Choosing N-representability conditions beyond P, Q and G: 6 electrons in 7 orbitals of Be₃ as a flat ring with equal angles and spacing 2.20 Å

Be₃, as a flat ring with equal angles and spacing 2.20 Å. We keep 6 electrons in 7 localized RHF/6-31G orbitals, and freeze the other 6. Filled in the mean field: 1 = σ(Be1–Be2–Be3), 2 = σ′(Be1–Be2–Be3), 3 = σ′′(Be1–Be2–Be3). Empty: 4 = p(Be1), 5 = σ*′(Be1–Be2–Be3), 6 = s(Be1) − sp(Be2) − sp(Be3), 7 = σ*(Be1–Be2–Be3).

H = Σ h_pq E_pq + ½ Σ (pq|rs)(E_pq E_rs − δ_qr E_ps), where E_pq = a_p†a_q + b_p†b_q, and a and b annihilate up and down electrons. Our bounds are for this finite model, defined by these rounded integrals, with h_pq = h_qp, (pq|rs) = (qp|rs) = (rs|pq) and all others zero. Repulsion integrals under 12 were replaced by their mean field. All energies are in millihartree.
h11 = −1858, h22 = −1475, h33 = −1475, h44 = −1313, h55 = −1212, h66 = −1294, h77 = −1294, h14 = −102, h34 = −127, h46 = 26
(11|11) = 359, (11|22) = 279, (11|33) = 279, (11|44) = 295, (11|55) = 282, (11|66) = 291, (11|77) = 291, (22|22) = 270, (22|33) = 235, (22|44) = 241, (22|55) = 261, (22|66) = 271, (22|77) = 250, (33|33) = 270, (33|44) = 265, (33|55) = 261, (33|66) = 250, (33|77) = 271, (44|44) = 396, (44|55) = 260, (44|66) = 260, (44|77) = 264, (55|55) = 280, (55|66) = 274, (55|77) = 274, (66|66) = 285, (66|77) = 260, (77|77) = 285
(12|12) = 53, (13|13) = 53, (14|14) = 35, (15|15) = 14, (16|16) = 27, (17|17) = 27, (23|23) = 18, (25|25) = 31, (26|26) = 51, (27|27) = 38, (34|34) = 47, (35|35) = 31, (36|36) = 38, (37|37) = 51, (46|46) = 20, (47|47) = 12, (56|56) = 70, (57|57) = 70, (67|67) = 13
(11|14) = 38, (11|34) = 45, (11|46) = 29, (22|14) = 20, (22|16) = −16, (22|25) = −17, (22|34) = 21, (22|46) = 19, (33|16) = 16, (33|25) = 17, (33|34) = 19, (44|13) = 57, (44|14) = 38, (44|16) = 35, (44|25) = 32, (44|27) = 44, (44|34) = −27, (44|36) = 59, (44|57) = 67, (55|34) = 18, (66|14) = 21, (66|25) = −16, (66|34) = 23, (66|46) = 20, (77|25) = 16, (77|34) = 23
(12|26) = −39, (12|37) = 39, (12|56) = 55, (13|14) = 24, (13|27) = 39, (13|34) = −25, (13|36) = 39, (13|57) = 55, (14|27) = 12, (14|34) = 15, (14|36) = 15, (14|46) = 22, (14|57) = 18, (15|26) = 15, (15|37) = 15, (16|25) = 25, (16|27) = 13, (16|36) = 13, (17|23) = 16, (17|26) = 13, (17|35) = 25, (17|37) = −13, (23|35) = 17, (25|27) = 13, (25|36) = 13, (25|57) = 13, (26|35) = 13, (26|37) = −16, (26|56) = −46, (27|34) = −23, (27|36) = 29, (27|57) = 46, (34|36) = −23, (34|46) = 21, (34|57) = −33, (35|37) = −13, (35|47) = −13, (35|56) = −13, (35|67) = 16, (36|57) = 46, (37|56) = 46

How cheaply can we bound the energy E of the lowest singlet to within 0.5? The variational 2-RDM (two-electron reduced density matrix) lower bound, or bootstrap, is a semidefinite program. Its unknowns are the one- and two-body moments (expectation values), and it minimizes ⟨H⟩ under conditions that the true state meets. The moments that it finds, the minimizer, need not be those of any state. They can be taken real, and averaged over spin rotations and the changes of orbitals' signs that leave H unchanged. We start with the sum rules ⟨N⟩ = 6, ⟨E_pq N⟩ = 6⟨E_pq⟩ and ⟨S²⟩ = 0, and with ⟨O†O⟩ ≥ 0 for every O that removes two electrons (the P condition), adds two (Q) or moves one (G). At each step we try further conditions, going on to larger ones, up to a limit, if none gains much. We shortlist them by their results, and from that list keep the cheapest that meets the target, or else the cheapest that gains at least nine tenths as much as the best.

For orbital 1, say, α1 = a1†a1, β1 = b1†b1, α1′ = 1 − α1, n1 = E11, m1 = 2 − n1, S1 is its spin, and z1, s1 and d1 project on zero, single and double occupation. A configuration lists the number of electrons in each orbital. The upper bound comes from a trial state, here the lowest singlet eigenvector, at −5846.50. Its main configurations, with their weights rounded down, are 2220000 90.1%, 2110011 1.3%, 2201010 1.3%, 2202000 1.1%, 2020020 0.99%, 2200002 0.77%. Numbers are computed in floating point unless they are called proved. Proved bounds are rounded outwards. Unproved energies and gains can be off by 1 in their last digit, as we round them so that they add up. Working uses the printed numbers, an expectation value given without working uses the unrounded moments, and a 0 may be a small number rounded.

Step 1. P, Q and G give −5858.51, which leaves a gap of 12.01. We show a few of the moments, rounded, in units of 10⁻⁴. We mostly pick ones that differ a lot from the trial state's, or that a test below depends on.
moment | meaning | trial state | minimizer
z1 | σ(Be1–Be2–Be3) empty | 26 | 101
m1m2 | holes in σ(Be1–Be2–Be3) times holes in σ′(Be1–Be2–Be3) | 79 | 477
m2m3 | holes in σ′(Be1–Be2–Be3) times holes in σ′′(Be1–Be2–Be3) | 296 | 806
n5n7 | electrons in σ*′(Be1–Be2–Be3) times electrons in σ*(Be1–Be2–Be3) | 64 | 364
S1·S5 | spin correlation of σ(Be1–Be2–Be3) and σ*′(Be1–Be2–Be3) | 21 | 58
E64 | an electron from p(Be1) to orbital 6 | −466 | −586
E75² | a pair from σ*′(Be1–Be2–Be3) to σ*(Be1–Be2–Be3) | 86 | 162
Against the trial state, the minimizer changes the terms of H that move no electrons by +22.0. Among the others, it saves most on moving an electron from p(Be1) to orbital 6 (−3.6), then two electrons from σ(Be1–Be2–Be3) and σ′′(Be1–Be2–Be3) to σ*′(Be1–Be2–Be3) and σ*(Be1–Be2–Be3) (−3.0), then two electrons from σ′(Be1–Be2–Be3) and σ′′(Be1–Be2–Be3) to p(Be1) and σ*(Be1–Be2–Be3) (−2.8).
With K = n4 + n5 + n6 + n7 electrons excited, ⟨K(K − 1)⟩/⟨K⟩ would be 1 for double excitations alone. It is 1.08 in the trial state and 1.93 in the minimizer, whose excitations come in larger bunches.

To find the numbered tests, we scan thousands of simple inequalities at the minimizer, and pick a few that it breaks, favouring short ones with a large estimated gain. For contrast, we sometimes add one that it meets.

(1) An orbital that is empty or doubly occupied acts as a spin ½ (Anderson's pseudospin), which adding a pair flips. W = ¼[(n5 − 1)(n7 − 1) + (E57² + E75²)] is a product of the pseudospins of σ*′(Be1–Be2–Be3) and σ*(Be1–Be2–Be3). It is ¼ or −¾ if neither is singly occupied, and otherwise 0. So W ≤ ¼(1 − s7).
⟨¼(1 − s7) − W⟩ = ⟨¼ n5 + ½ d7 − ¼ n5n7 − ½ E75²⟩ = ¼(306) + ½(133) − ¼(364) − ½(162) = −29, which is impossible. The trial state gives 39. Mixing in 29/68 ≈ 43% of the trial state would repair it, so alone it can close at most that much of the gap.

(2) The spin of σ*′(Be1–Be2–Be3) can couple to σ(Be1–Be2–Be3) only while that holds one electron, and S1·S5 is −¾ in a singlet and ¼ in a triplet. So S1·S5 ≤ ¼ s1.
⟨¼ s1 − S1·S5⟩ = ¼(142) − 58 = −22.5, which is impossible. The trial state gives 15.8. So alone it can close at most 22.5/38.3 ≈ 59% of the gap.

Erdahl's T1 condition is ⟨O†O + OO†⟩ ≥ 0 for any sum O of products of three annihilators. The three-body terms cancel. T2 is like T1, but for products of a creator followed by two annihilators. Braces limit O to some orbitals. Three sets in braces give the orbitals for each of O's three factors. Doublet or quartet limits O to that spin.
A condition's cost is its number of Lagrange multipliers: one for an equation or inequality, and r(r + 1)/2 for each spin block with r rows, which makes 3724 for P, Q and G. Its least eigenvalue is that of its matrix at the current minimizer, in the moments' units, with a row for each distinct product of operators. Its gain is the rise in the bound when we add it and solve again.
To search for good orbitals for a type of condition, we estimate the gains of many choices, solve with up to three of the most promising, and list the best. Other candidates may just take the orbitals of a numbered test. In all we solve with 15 conditions, and list 7.
condition | cost | least eigenvalue | gain
(2) alone | 1 | – | 0.08
(1) alone | 1 | – | 0.11
(2) for every choice of orbitals | 42 | – | 0.09
T2 on {2,5,7}†{2,5}{5,7} | 276 | −56 | 0.40
T2 on {2,5,7} | 423 | −56 | 0.40
T1 on {1,3}{1,4,6}{2,5,7} | 681 | −69 | 1.46
doublet T1 on {1,3,4}{2,5,7}{3,4,6} | 903 | −91 | 2.39
We keep doublet T1 on {1,3,4}{2,5,7}{3,4,6}, and the gap falls to 9.62.

Step 2.
moment | meaning | trial state | minimizer
m2m3 | holes in σ′(Be1–Be2–Be3) times holes in σ′′(Be1–Be2–Be3) | 296 | 735
m2n7 | holes in σ′(Be1–Be2–Be3) times electrons in σ*(Be1–Be2–Be3) | 331 | 742
n5n7 | electrons in σ*′(Be1–Be2–Be3) times electrons in σ*(Be1–Be2–Be3) | 64 | 338
E75² | a pair from σ*′(Be1–Be2–Be3) to σ*(Be1–Be2–Be3) | 86 | 156
E71E53 | electrons from σ(Be1–Be2–Be3) to σ*(Be1–Be2–Be3) and from σ′′(Be1–Be2–Be3) to σ*′(Be1–Be2–Be3) | −992 | −1522
⟨K(K − 1)⟩/⟨K⟩ is 1.77, against 1.08 in the trial state.

(3) W = 3 S2·S7 − 5 S2·S3 vanishes unless σ′(Be1–Be2–Be3) has an unpaired electron. If only orbital 7 has one too, W ≥ −9/4, and if only 3 has, W ≥ −5/4. If both have, W is −½ in the quartet and −3 or 4 in the doublets. So W ≥ −3 s2.
⟨3 s2 + 3 S2·S7 − 5 S2·S3⟩ = 3(327) + 3(−200) − 5(40) = 181, so it holds. The trial state gives 376.

(4) This tests the amplitude for moving a pair from σ*′(Be1–Be2–Be3) to σ*(Be1–Be2–Be3) with the T2 operators u = b5†a2a7, v = b7†a2a5 and w = b7†a2a7, writing (u,v) for ⟨u†v + vu†⟩.
(u,u) = ⟨α2β5′α7 + α2′β5α7′⟩ = ⟨α7 + α2′β5 − α2′α7 − β5α7⟩ = 293 + 99 − 252 − 94 = 46
(v,v) = ⟨α2α5β7′ + α2′α5′β7⟩ = ⟨α5 − α2′α5 + α2′β7 − α5β7⟩ = 141 − 118 + 119 − 94 = 48
(w,w) = ⟨α2α7β7′ + α2′α7′β7⟩ = ⟨α7 − α2′α7 + α2′β7 − α7β7⟩ = 293 − 252 + 119 − 135 = 25
(u,v) = ⟨−a7†b7†b5a5⟩ = −78
(u,w) = ⟨b7†b5α2′ − b7†b5α7⟩ = −5 − (−18) = 13
(v,w) = ⟨a7†a5 − a7†a5α2′ − a7†a5β7⟩ = −8 − 6 − (−18) = 4
For O = 2u + 2v − w, (O,O) = 4(46) + 4(48) + 25 + 8(−78) − 4(13) − 4(4) = −291, which is impossible. The trial state gives 240.

T2′ extends T2 by letting each of its two squares add its own single annihilators, on any of the same orbitals, to O. Three-positivity is ⟨O†O⟩ ≥ 0 for every O with terms of degree one and three, with the three-body moments as new unknowns. Higher moments are chosen to make the least eigenvalue as large as possible, even where kept conditions share them.
We solve with 33 conditions, and list 12. From a long list like this one we also drop some at random, but never the best of all.
condition | cost | least eigenvalue | gain
T2 on {5,7}†{2}{5,7} | 46 | −34 | 0.16
doublet T1 on {2,6}{3,7}{2,4,6,7} | 253 | −50 | 0.17
T1 on {2,7}{5,7}{1,3,6} | 276 | −51 | 0.37
T2 on {2,5,7} | 423 | −38 | 0.22
T2′ on {2,5,7} | 606 | −52 | 0.22
T2 on {2,3,4,5,6,7}†{2}{5,6,7} | 837 | −39 | 0.30
T1 on {2,3,5,6,7} | 875 | −75 | 0.44
quartet T2 on {1,2,3,5,6,7}†{1,3,5,7}{2,3,5,7} | 1830 | −65 | 0.92
T2 on {2,3,4,5,7}†{2,3}{5,6,7} | 2295 | −55 | 0.49
T1 on {1,2,3,5,6,7} | 2695 | −93 | 1.72
quartet T2 on {1,2,3,4,5,6,7}†{1,3,4,6,7}{2,3,4,6,7} | 5565 | −93 | 2.59
three-positivity on {2,5,6,7} | 5732 | −35 | 0.73
We keep quartet T2 on {1,2,3,4,5,6,7}†{1,3,4,6,7}{2,3,4,6,7}, and the gap falls to 7.03.

Step 3.
moment | meaning | trial state | minimizer
m3 | holes in σ′′(Be1–Be2–Be3) | 1182 | 1398
m2m3 | holes in σ′(Be1–Be2–Be3) times holes in σ′′(Be1–Be2–Be3) | 296 | 647
n5n7 | electrons in σ*′(Be1–Be2–Be3) times electrons in σ*(Be1–Be2–Be3) | 64 | 256
E64 | an electron from p(Be1) to orbital 6 | −466 | −557
E75² | a pair from σ*′(Be1–Be2–Be3) to σ*(Be1–Be2–Be3) | 86 | 158
⟨K(K − 1)⟩/⟨K⟩ is 1.60, against 1.08 in the trial state.

(5) This tests the amplitude for moving a pair from σ*′(Be1–Be2–Be3) to σ*(Be1–Be2–Be3) with the T2 operators u = b7†a2a5, v = b5†a2a7, w = b5†a2a5 and x = b6†a1a5.
(u,u) = ⟨α2α5β7′ + α2′α5′β7⟩ = ⟨α5 − α2′α5 + α2′β7 − α5β7⟩ = 130 − 109 + 77 − 74 = 24
(v,v) = ⟨α2β5′α7 + α2′β5α7′⟩ = ⟨α7 + α2′β5 − α2′α7 − β5α7⟩ = 290 + 90 − 191 − 74 = 115
(w,w) = ⟨α2α5β5′ + α2′α5′β5⟩ = ⟨α5 − α2′α5 + α2′β5 − α5β5⟩ = 130 − 109 + 90 − 65 = 46
(x,x) = ⟨α1α5β6′ + α1′α5′β6⟩ = ⟨α5 − α1′α5 + α1′β6 − α5β6⟩ = 130 − 46 + 42 − 64 = 62
(u,v) = ⟨−a7†b7†b5a5⟩ = −79
(u,w) = ⟨b7†b5α2′ − b7†b5α5⟩ = 0 − 2 = −2
(u,x) = ⟨−a1†b7†b6a2⟩ = 12
(v,w) = ⟨a7†a5 − a7†a5α2′ − a7†a5β5⟩ = −8 − 7 − 2 = −17
(v,x) = 0
(w,x) = ⟨−a2†b6†b5a1⟩ = 26
For O = 3u + 2v + w − x, (O,O) = 9(24) + 4(115) + 46 + 62 + 12(−79) + 6(−2) − 6(12) + 4(−17) − 4(0) − 2(26) = −368, which is impossible. The trial state gives 313.

We solve with 8 conditions, and list 5.
condition | cost | least eigenvalue | gain
(5) with any coefficients | 10 | −27 | 0.11
T2 on {5,6,7}†{1,2}{5,7} | 378 | −29 | 0.13
T2 on {2,5,6,7} | 2380 | −33 | 0.17
T2 on {5,6,7}†{5,6,7}{1,2,3,4,5,7} | 5691 | −38 | 0.29
doublet T1 | 6328 | −50 | 2.33
We keep doublet T1, and the gap falls to 4.70.

Step 4.
moment | meaning | trial state | minimizer
m2 | holes in σ′(Be1–Be2–Be3) | 602 | 790
n4 | electrons in p(Be1) | 600 | 748
m2m3 | holes in σ′(Be1–Be2–Be3) times holes in σ′′(Be1–Be2–Be3) | 296 | 579
E64 | an electron from p(Be1) to orbital 6 | −466 | −565
E72E43 | electrons from σ′(Be1–Be2–Be3) to σ*(Be1–Be2–Be3) and from σ′′(Be1–Be2–Be3) to p(Be1) | 1607 | 1842
Against the trial state, the minimizer changes the terms of H that move no electrons by +11.5. Among the others, it saves most on moving an electron from p(Be1) to orbital 6 (−2.4), then two electrons from σ′(Be1–Be2–Be3) and σ′′(Be1–Be2–Be3) to p(Be1) and σ*(Be1–Be2–Be3) (−1.1), then an electron from σ′(Be1–Be2–Be3) to σ*′(Be1–Be2–Be3) (−0.9).
⟨K(K − 1)⟩/⟨K⟩ is 1.45, against 1.08 in the trial state.

We can ask that a few orbitals have a positive reduced density matrix, with only the electron numbers and spins that the other orbitals can complete. Its higher moments are new unknowns, shared with any other condition on those orbitals. A density matrix has a row for each allowed state.
We solve with 12 conditions, and list 9.
condition | cost | least eigenvalue | gain
density matrices of {2,5,6,7} and {4,5,6,7} | 1804 | −0.46 | 0.11
T2 on {4,5,6,7}†{2,3,6}{4,5,6,7} | 5268 | −12 | 0.03
three-positivity on {4,5,6,7} | 5732 | −5.6 | 0.03
all of T1 | 6958 | −11 | 0.04
T2′ on {1,2,3,4,6} | 10455 | −24 | 0.22
T2′ on {4,5,6,7}†{1,2,3,5}{1,2,3,6,7} | 11187 | −29 | 0.77
three-positivity on {1,2,3,4,6} | 21330 | −28 | 0.51
T2′ on {2,3,4,5,6,7} | 30201 | −32 | 0.59
all of T2 | 69874 | −44 | 4.11
We keep all of T2, and the gap falls to 0.59.

We stop here, as the conditions have grown too costly.

These four additions cost 82670, and fall short of the target. Leaving out each addition in turn would lose 0.00, 0.00, 0.00 and 4.11. For comparison, P, Q and G would leave 4.93 with all of T1 at a cost of 6958, or 0.59 with all of T2′ at a cost of 74781.

For the conditions that we kept, the Lagrange multipliers write H as a constant plus terms with nonnegative expectation values (a sum-of-squares certificate, too long to print). Rounding them and the trial state, checking in exact arithmetic and rounding the result outwards proves −5847.09 ≤ E ≤ −5846.49.
Evaluating the certificate in the trial state shows where the remaining gap is, rounded so as to add up: 0.01 in P, 0.01 in Q, 0.09 in G, 0.02 in doublet T1 and 0.46 in all of T2. The other conditions have under 0.01 each.